Three different atoms in a one-dimensional trap

Atoms A, B and C of masses 6, 3 and 4 move on a continuous line, each in a harmonic trap with ħ = ω = 1. Pairs repel by gδ(x − x′), with g(AB) = 3, g(AC) = 10 and g(BC) = 5. E is the lowest level of even parity of the internal motion, without the centre of mass's ½.

Bounds are rounded outwards (lower ones down, upper ones up). Gaps come from the printed numbers.

In mass-scaled coordinates this is a plane oscillator, where a pair of reduced mass μ makes a δ line of strength γ = g√μ: 3√2 = 4.2426 for AB, 10√(12/5) = 15.492 for AC and 5√(12/7) = 6.5465 for BC. Each ordering fills a wedge of angle φ, with cos²φ = 2 × (12/5)/6² = 2/15 (68.58°) for BAC, cos²φ = 2 × (12/7)/3² = 8/21 (51.89°) for ABC and cos²φ = (12/5) × (12/7)/4² = 9/35 (59.53°) for ACB. Free levels are 1, 3, 3, 3, 5, 5, 5, 5, …, and hard cores on all three pairs give 1 + 180°/68.58° in BAC, so 1 ≤ E ≤ 3.625.

In the free state with (0, 0) quanta along and across AB, √π V = 4.2426 + 15.492 + 6.5465 ≈ 26.281, so first order estimates 1 + 26.281/√π = 15.827, beyond even the hard-core value.

Weinstein weakens each line by letting it act on only n Hermite modes. With G their free resolvent, each negative eigenvalue of 1/γ + G(ε) is a level lifted above ε. Take ε = 2.42 and the mode exp(−x²/2), which leaves 1.92 for the motion across. On one line G = Γ(−0.71)/2Γ(−0.21) = 0.38997. Between lines √π G = Σⱼ C(2j, j) 4⁻ʲ cos²ʲφ/(2j + 1 − ε):
AB and AC: −1/1.42 + (1/15)/0.58 + (1/150)/2.58 + (1/1350)/4.58 + 8.64×10⁻⁵/6.58 + …, so the whole series gives G = −0.33091
AB and BC: −1/1.42 + (4/21)/0.58 + (8/147)/2.58 + (160/9261)/4.58 + (160/27783)/6.58 + …, so G = −0.19733
AC and BC: −1/1.42 + (9/70)/0.58 + (243/9800)/2.58 + 0.00531/4.58 + 0.00120/6.58 + …, so G = −0.26605.
On AB, AC and BC, 1/γ + G = [[0.23570 + 0.38997, −0.33091, −0.19733], [−0.33091, 0.06455 + 0.38997, −0.26605], [−0.19733, −0.26605, 0.15275 + 0.38997]], with eigenvalues −0.0028, 0.744 and 0.882. Of one free level under 2.42, none can stay, so E ≥ 2.42. At 2.47, [[0.688, −0.311, −0.166], [−0.311, 0.516, −0.241], [−0.166, −0.241, 0.605]] lifts zero of one, too few.

Rayleigh–Ritz with polynomials in each wedge's polar coordinates gives upper bounds. Gaps are relative to the shift from 1, about 2.34.
n | trial functions | lower | upper | gap | time
1 | hard cores | 2.42 | 3.63 | 52% | 0.10 s
2 | 19 | 3.313 | 3.362 | 2.1% | 0.12 s
4 | 61 | 3.3421 | 3.3447 | 0.11% | 0.16 s
8 | 127 | 3.34420 | 3.34467 | 0.020% | 0.23 s
16 | 271 | 3.34455 | 3.34467 | 0.0051% | 0.41 s
32 | 433 | 3.344637 | 3.344669 | 0.0014% | 0.71 s
So 3.344637 ≤ E ≤ 3.344669. Eight modes give 2.403 without AB (whose trial ⟨V⟩ is 0.217), 2.251 without AC (whose trial ⟨V⟩ is 0.062) and 2.474 without BC (whose trial ⟨V⟩ is 0.032).

The same methods enclose the other low levels of this symmetry.
level | free | bounds (lower at n = 8) | all cores hard
second | 3 | [3.797533, 3.797580] | 1 + 180°/59.53° ≈ 4.024 in ACB
third | 3 | [4.153847, 4.153866] | 1 + 180°/51.89° ≈ 4.469 in ABC
fourth | 3 | [5.2781, 5.2803] | 3 + 180°/68.58° ≈ 5.625 in BAC
fifth | 5 | [5.75744, 5.75762] | 3 + 180°/59.53° ≈ 6.024 in ACB
sixth | 5 | [5.953235, 5.953237] | 1 + 360°/68.58° ≈ 6.249 in BAC

Scaling all couplings:
g(AB), g(AC), g(BC) | lower at n = 16 | upper
0.3, 1, 0.5 | 1.96773 | 1.96796
1.5, 5, 2.5 | 3.04093 | 3.04123
6, 20, 10 | 3.494151 | 3.494191
30, 100, 50 | 3.6001893 | 3.6001991